Blume–Emery–Griffiths model on the ABC-stacked kagome lattice, with J₁, J₂, J₃, K₁, h and D

The infinite ABC-stacked kagome lattice has sites (3,0,0), (1,1,0), (0,1,1), repeated with periods (2,0,1), (0,2,−1) and (−2,2,1), with metric R² = x² + xy + y² + 4z². Each site has a spin S = 0 or ±1, and H = Σ J SᵢSⱼ + Σ K Sᵢ²Sⱼ² + Σ D Sᵢ² − Σ h Sᵢ, counting each pair once, with couplings labelled by symmetry class.

class | R² | example | pairs per site
1 | 3 | (3,0,0) to (1,1,0) | 2
2 | 5 | (1,1,0) to (0,1,1) | 2
3 | 8 | (−2,1,0) to (0,1,1) | 2

Bound the ground-state energy per site, E₀, for (J₁, J₂, J₃, K₁, h, D) = (20, −5, −5, 14, 70, 22), (12, 4, 3, 12, 116, −6) and (5, 2, 1, 2, 10, 1).

With spatial averages M = ⟨S⟩, Q = ⟨S²⟩, C = ⟨SᵢSⱼ⟩ and X = ⟨Sᵢ²Sⱼ²⟩, the energy per site is E = 2J₁C₁ + 2J₂C₂ + 2J₃C₃ + 2K₁X₁ − hM + DQ. An inequality that holds in every state of a small cluster can be averaged over all the cluster's symmetry images. That makes it a linear constraint on these moments in any configuration, periodic or not. Below, a, b, c, … are the values on a cluster's sites, in order, and brackets give the classes of their pairs. Each step adds a constraint that the last optimum violates, and minimizes E again. The steps were picked from a wider search, with the final certificate known.

For (20, −5, −5, 14, 70, 22), E = −70M + 22Q + 40C₁ − 10C₂ − 10C₃ + 28X₁. Term by term, E ≥ −130 at the moments (M, Q, C₁, C₂, C₃, X₁) = (1, 0, −1, 1, 1, 0).
On the site a (1,1,0), the integer N = a has ⟨N⟩ = M and ⟨N²⟩ = Q, so N(N−1) ≥ 0 gives L₁ = −M + Q ≥ 0. It was −1 at the last optimum; now linear programming gives E ≥ −108 at (1, 1, −1, 1, 1, 0).
On (3,0,0), (1,1,0) [in class 1], (a+b−1)(a+b−2) ≥ 0 gives L₂ = 1 − 3M + Q + C₁ ≥ 0. It was −2; now E ≥ −184/3 at (1/3, 1, −1, 1, 1, 0).
On the sites of L₂, (a+b)(a+b−1) ≥ 0 gives L₃ = −M + Q + C₁ ≥ 0. It was −1/3; now E ≥ −53 at (1/2, 1, −1/2, 1, 1, 0).
On the sites of L₂, −a² − b² + a²b² ≥ −1 in all 3² states, so L₄ = 1 − 2Q + X₁ ≥ 0. It was −1; now E ≥ −44 at (1/2, 1/2, 0, 1, 1, 0).
On (1,1,0), (0,1,1) [in class 2], (a−b)(a−b−1) ≥ 0 gives L₅ = Q − C₂ ≥ 0. It was −1/2; now E ≥ −39 at (1/2, 1/2, 0, 1/2, 1, 0).
On (−2,1,0), (0,1,1) [in class 3], (a−b)(a−b−1) ≥ 0 gives L₆ = Q − C₃ ≥ 0. It was −1/2; now E ≥ −34 at (1/2, 1/2, 0, 1/2, 1/2, 0).
On the right triangle a (2,−1,0), b (1,1,0), c (0,1,1) [ab in class 1; bc in 2; ac in 3], (a+b−c)(a+b−c−1) ≥ 0 gives L₇ = −M + 3Q + 2C₁ − 2C₂ − 2C₃ ≥ 0. It was −1; now E ≥ −29 at (1/2, 1/2, 0, 1/2, 0, 0).
On (2,−1,0), (3,0,0), (1,1,0) [all pairs in class 1], −a² − b² − c² + a²b² + a²c² + b²c² ≥ −1 in all 3³ states, so L₈ = 1 − 3Q + 3X₁ ≥ 0. It was −1/2; now E ≥ −73/3 at (1/2, 1/2, 0, 1/2, 0, 1/6).
On the sites of L₂, −a − b + a² + b² + ab − a²b² ≥ 0 in all 3² states, so L₉ = −2M + 2Q + C₁ − X₁ ≥ 0. It was −1/6; now E ≥ −58/3 at (2/3, 2/3, 1/3, 2/3, 1/3, 1/3).
The certificate is E + 58/3 = 5L₁ + 5L₇ + (58/3)L₈ + 30L₉, in which no term is negative. From above, a search of periodic cells suggests S = 0 where y ≡ 0 mod 2; otherwise S = +1 (3-site cell). Per cell SᵢSⱼ sums to 2 over 6, 2 over 6 and 4 over 6 pairs, and the moments are (2/3, 2/3, 1/3, 1/3, 2/3, 1/3), so E₀ = −58/3.
Relative to the ordering energy (a uniformly random configuration’s energy minus this one’s), 244/9 + 58/3 = 418/9, the gap went 238%, 191%, 90%, 72%, 53%, 42%, 32%, 21%, 11%, 0, and dropping one constraint reopens it to 2.4% (L₁), 14% (L₇), 21% (L₈) or 11% (L₉).

For (12, 4, 3, 12, 116, −6), E = −116M − 6Q + 24C₁ + 8C₂ + 6C₃ + 24X₁. With L₁ to L₉, E ≥ −88 at (1, 1, 1, −1, −1, 1).
On the sites of L₅, (a+b−1)(a+b−2) ≥ 0 gives L₁₀ = 1 − 3M + Q + C₂ ≥ 0. It was −2; now E ≥ −72 at (1, 1, 1, 1, −1, 1).
On the sites of L₆, (a+b−1)(a+b−2) ≥ 0 gives L₁₁ = 1 − 3M + Q + C₃ ≥ 0. It was −2; now E ≥ −182/3 at (2/3, 2/3, 1/3, 1/3, 1/3, 1/3).
On the rectangle a (2,−1,0), b (1,1,0), c (1,−1,1), d (0,1,1) [ab, cd in 1; ac, bd in 2; ad, bc in 3], N = a+b+c+d has ⟨N⟩ = 4M and ⟨N²⟩ = 4Q + 4C₁ + 4C₂ + 4C₃, so (N−2)(N−3) ≥ 0 gives L₁₂ = 3 − 10M + 2Q + 2C₁ + 2C₂ + 2C₃ ≥ 0. It was −1/3; now E ≥ −121/2 at (3/4, 3/4, 1/2, 1/2, 1/2, 1/2).
The certificate is E + 121/2 = 6L₁ + 23L₂ + 24L₄ + 7L₁₀ + 5L₁₁ + (1/2)L₁₂. Take S = 0 at (1,−2,0), (1,1,0), (3,−2,1), (−1,3,1), (2,3,1), (2,1,2); otherwise S = +1, with periods (4,0,2), (0,4,−2), (−4,4,2) (24-site cell). Per cell SᵢSⱼ sums to 24 over 48, 24 over 48 and 24 over 48 pairs, which matches the optimum, so E₀ = −121/2.
Relative to the ordering energy, 20/3 + 121/2 = 403/6, the gap went 41%, 17%, 0.25%, 0, and dropping one constraint reopens it to 0.53% (L₁), 11% (L₄), 5.2% (L₁₀), 3.7% (L₁₁) or 0.25% (L₁₂). Dropping just L₂ costs nothing. For general couplings the multipliers are 2J₁ + 2J₂ + 2J₃ + 8K₁ − h + 2D on L₁, (h − 4J₂ − 4J₃ − 4K₁ − D)/2 on L₂, 2K₁ on L₄, (h − 4J₁ − 4J₃ − 4K₁ − D)/2 on L₁₀, (h − 4J₁ − 4J₂ − 4K₁ − D)/2 on L₁₁ and (4J₁ + 4J₂ + 4J₃ + 4K₁ − h + D)/4 on L₁₂. Varying D alone, the proof holds for −8 ≤ D ≤ 4. Below −8 the structure is beaten by S = +1 everywhere, with moments (1, 1, 1, 1, 1, 1). Above 4 it is beaten by S = 0 where x + 2z ≡ 1 mod 4; otherwise S = +1 (6-site cell), with moments (2/3, 2/3, 1/3, 1/3, 1/2, 1/3).

For (5, 2, 1, 2, 10, 1), E = −10M + Q + 10C₁ + 4C₂ + 2C₃ + 4X₁. With L₁ to L₁₂, E ≥ −87/8 at (−1/8, 7/8, −1, −1, −1, 3/4).
On (1,1,0), (0,1,1), (1,2,1) [bc in 1; ab, ac in 2], (a+b+c)(a+b+c−1) ≥ 0 gives L₁₃ = −3M + 3Q + 2C₁ + 4C₂ ≥ 0. It was −3; now E ≥ −8 at (0, 1, −1, −1/4, −1, 1).
On the sites of L₈, (a+b+c)(a+b+c−1) ≥ 0 gives L₁₄ = −M + Q + 2C₁ ≥ 0. It was −1; now E ≥ −121/24 at (1/8, 2/3, −13/48, −13/48, −1, 1/3).
On (2,−1,0), (3,0,0), (1,1,0), add these lines, whose means follow the arrows:
  −(a + b + c) → −3M
  −(a² + b² + c²) → −3Q
  ab + ac + bc → 3C₁
  a²b² + a²c² + b²c² → 3X₁
Over 3³ states the least sum is −2, so L₁₅ = 2 − 3M − 3Q + 3C₁ + 3X₁ ≥ 0. It was −3/16; now E ≥ −115/24 at (1/8, 13/24, −5/24, −5/24, −1, 5/24).
On the sites of L₁₂, N = a+b+c+d has ⟨N⟩ = 4M and ⟨N²⟩ = 4Q + 4C₁ + 4C₂ + 4C₃, so N(N−1) ≥ 0 gives L₁₆ = −M + Q + C₁ + C₂ + C₃ ≥ 0. It was −1; now E ≥ −3 at (1/3, 1/3, 0, 0, 0, 0).
On the sites of L₁₂, N = a+b+c+d has ⟨N⟩ = 4M and ⟨N²⟩ = 4Q + 4C₁ + 4C₂ + 4C₃, so (N−1)(N−2) ≥ 0 gives L₁₇ = 1 − 6M + 2Q + 2C₁ + 2C₂ + 2C₃ ≥ 0. It was −1/3; now E ≥ −35/12 at (1/4, 5/12, −1/12, −1/12, 0, 1/12).
The certificate is E + 35/12 = (1/2)L₁₃ + (3/2)L₁₄ + (4/3)L₁₅ + (3/2)L₁₆ + (1/4)L₁₇. Take S = −1 at (1,0,−1), (3,0,0), (0,3,0), (0,1,1); S = +1 at (2,1,−1), (2,−1,0), (1,1,0), (−1,2,0), (−1,0,1), (1,2,1), (−1,3,1), (1,0,2), (0,3,3), (0,1,4); otherwise S = 0, with periods (4,0,2), (0,4,−2), (−4,4,2) (24-site cell). Per cell SᵢSⱼ sums to −8 over 48, −8 over 48 and 0 over 48 pairs, and the moments are (1/4, 7/12, −1/6, −1/6, 0, 1/3), so E₀ = −35/12.
Relative to the ordering energy, 22/9 + 35/12 = 193/36, the gap went 148%, 95%, 40%, 35%, 1.6%, 0, and dropping one constraint reopens it to 28% (L₁₃), 20% (L₁₄), 9.3% (L₁₅), 19% (L₁₆) or 1.6% (L₁₇). The simpler choice of S = −1 at (1,1,0), (1,0,2); S = +1 at (3,0,0), (1,2,1), (−1,1,2), (1,1,3); otherwise S = 0, with periods (4,−2,0), (0,2,2), (2,4,−1) (12-site cell) has moments (1/6, 1/2, −1/6, −1/6, 0, 1/6), so the certificate's nonzero term is L₁₇ = 1/3, and it lies (1/4)·(1/3) = 1/12 above the lower bound.

The searches whose results were kept took 0.3 s.